Eight spin-polarized electrons on Haldane's sphere at 2l = 35 with Coulomb repulsion in graphene's n = 1 level

N = 8 spin-polarized electrons share the 36 orbitals of one Landau level on a sphere, a finite shell with l = 35/2. That is the value 2l = 5 N − 5 of Laughlin's ν = 1/5 state. With n_m the number of pairs of angular momentum 2l − m (m odd), and Haldane's pseudopotentials V_m as coefficients,
H = 0.5209 n₁ + 0.3155 n₃ + 0.245 n₅ + 0.2098 n₇ + 0.1878 n₉ + 0.1725 n₁₁ + 0.1614 n₁₃ + 0.1529 n₁₅ + 0.1462 n₁₇ + 0.1409 n₁₉ + 0.1367 n₂₁ + 0.1333 n₂₃ + 0.1306 n₂₅ + 0.1285 n₂₇ + 0.1269 n₂₉ + 0.1258 n₃₁ + 0.1251 n₃₃ + 0.1248 n₃₅.
These are the rounded values for 1/r (in units of e²/εℓ) in graphene's n = 1 level (equal parts of n = 0 and n = 1), with r the chord in magnetic lengths ℓ and radius √17. There is no neutralizing background. Bound the ground-state energy E.

Bounds are rounded outwards (lower ones down, upper ones up), and the certificate's constant down. Gaps come from the printed numbers.

The 18 numbers n_m ≥ 0 sum to 28. Spread evenly over the pair states they give 6.271, the mean energy of all 3.0×10⁷ states. The occupations 100000000001111000000000000001110000 of the L_z orbitals give E ≤ 5.396. An unrestricted determinant (0.3 s) gives E ≤ 5.158. The best vector in 450,096 occupation states (61 s) gives E ≤ 5.053. Gaps to the best upper bound are given as shares of the 1.218 gained below that mean.

Minimizing ⟨H⟩ over mean n_m, under conditions that every state obeys, bounds E from below. The rank-k density multipole has the square G_k = 8 + 2 Σ R_k(m) n_m ≥ 0, where the 6j symbol in R_k(m) = 36(−1)^m{35/2 35/2 35−m; 35/2 35/2 k} makes it a polynomial in x = (35 − m)(36 − m)/647.5 − 1: R₁ = x, R₂ = (3885 x² + 6 x − 1295)/2584.
With G₁ alone, the minimum 4.681 has n₁₁ = 686/47 and n₁₃ = 630/47, where R₁ ≈ −0.073, −0.219 and G₁ = 0. Dually, with rounded multipliers, every V_m ≥ 0.1781 + 0.0765 R₁, and Σ R_k n_m ≥ −4, so E ≥ 28·0.1781 − 4·0.0765 ≥ 4.680.
With G₁ and G₂ alone, the minimum 4.926 has n₇ ≈ 3.09, n₉ ≈ 18.56 and n₃₅ ≈ 6.35, where R₂ ≈ −0.404, −0.490, 1.000 and G₁ = G₂ = 0. Dually, again with rounded multipliers, every V_m ≥ 0.1970 + 0.1102 R₁ + 0.0379 R₂, so E ≥ 28·0.1970 − 4·0.1481 ≥ 4.923.
With G₁, …, G₃ alone, the minimum 4.995 has n₇ ≈ 14.15, n₉ ≈ 3.08, n₂₁ ≈ 3.86 and n₂₃ ≈ 6.91, where R₃ ≈ −0.345, −0.129, 0.246, 0.048 and G₁ = G₂ = G₃ = 0.
With G₁, …, G₈ alone, the minimum 4.996 has n₇ ≈ 14.63, n₉ ≈ 2.10, n₁₅ ≈ 1.34, n₂₁ ≈ 1.42 and n₂₃ ≈ 8.52, where R₇ ≈ −0.268, −0.204, 0.152, −0.235, 0.057 and G₁ = G₂ = G₃ = G₇ = 0.
Each row gives the bound, and the multipole that its minimum violates most, both from unrounded n_m.
conditions | E ≥ | gap | worst multipole | time
G_k, k ≤ 1 | 4.681 | 31% | G₂ = −18 | <1 ms
G_k, k ≤ 2 | 4.926 | 10% | G₂₃ = −14 | 1 ms
G_k, k ≤ 3 | 4.995 | 4.8% | G₇ = −1.9 | 2 ms
G_k, k ≤ 4 | 4.995 | 4.8% | G₇ = −1.9 | 2 ms
G_k, k ≤ 5 | 4.995 | 4.8% | G₇ = −1.9 | 2 ms
G_k, k ≤ 6 | 4.995 | 4.8% | G₇ = −1.9 | 3 ms
G_k, k ≤ 8 | 4.996 | 4.7% | G₂₀ = −1.7 | 4 ms
G_k, k ≤ 10 | 4.996 | 4.7% | G₂₀ = −1.7 | 4 ms
G_k, k ≤ 12 | 4.996 | 4.7% | G₂₀ = −2.0 | 6 ms
G_k, k ≤ 16 | 4.996 | 4.7% | G₂₀ = −2.0 | 10 ms
G_k, k ≤ 20 | 4.997 | 4.6% | all ≥ 0 | 10 ms
Onsager's choice, subtracting the potential's own multipole expansion, gives 4.191 (gap 71%).

A rounded certificate for the full linear program subtracts
0.0618 G₁ + 0.0273 G₂ + 0.0081 G₃ + 0.0007 G₇ + 0.0003 G₂₀
from H, leaving the constant −0.78560 and pair energies ≥ 0.20643. So E ≥ 28·0.20643 − 0.78560 ≥ 4.994. The best trial state's excess of 0.059 over that sits, by unrounded values, in n₅ (31%), G₃ (26%), G₂ (17%), G₇ (8%) and n₃ (5%), with the other 13% in smaller terms. The unrounded certificate, which isn't printed, proves the stronger 4.997.

For cubic O, O†O + OO† has no three-body part, so it constrains the n_m too. Its positivity for O = a†a†a† (T1: 48 blocks up to 6×6, 0.1 s) leaves the bound as it is. Adding O = a†a†a (T2: 52 blocks up to 18×18, 0.3 s) gives 5.033 (gap 1.6%). In all, 5.033 ≤ E ≤ 5.053, with the lower bound from the run with T2, whose own certificate isn't printed.

The mean n_m for m ≤ 19 at each optimum, and the structure factor from all the unrounded n_m (uncertified):
m | x | spread evenly | linear program | + T1, T2 | best trial
1 | 0.84 | 3.07 | 0 | 0.00 | 4×10⁻⁵
3 | 0.63 | 2.89 | 0 | 0.00 | 0.09
5 | 0.44 | 2.71 | 0 | 3.91 | 5.10
7 | 0.25 | 2.53 | 14.77 | 7.03 | 5.04
9 | 0.08 | 2.36 | 1.83 | 3.64 | 3.33
11 | −0.07 | 2.18 | 0 | 1.81 | 2.09
13 | −0.22 | 2.00 | 0 | 0.89 | 1.47
15 | −0.35 | 1.82 | 1.46 | 0.68 | 1.27
17 | −0.47 | 1.64 | 0 | 1.07 | 1.34
19 | −0.58 | 1.47 | 0 | 1.53 | 1.52
G_k/8 for k = 1, …, 12, linear program: 0, 0, 0, 0.85, 3.19, 0.60, 0, 0.63, 0.94, 2.45, 1.09, 0.04.
+ T1, T2: 0.00, 0.03, 0.15, 1.03, 2.30, 0.85, 0.64, 0.73, 0.99, 1.21, 1.10, 1.00.
Best trial: 0.00, 0.05, 0.24, 1.07, 1.88, 1.09, 0.84, 0.73, 0.84, 1.04, 1.12, 1.15.

Adding ⟨H⟩ ≤ 5.053 and extremizing each quantity proves that every ground state has ⟨n₁⟩ ≤ 0.12, ⟨n₃⟩ ≤ 0.75, 5.82 ≤ ⟨G₅⟩ ≤ 22.00 and G₁ ≤ 0.304. As L(L + 1) = 323.75 G₁, its angular momentum is L ≤ 9, out of a possible 112.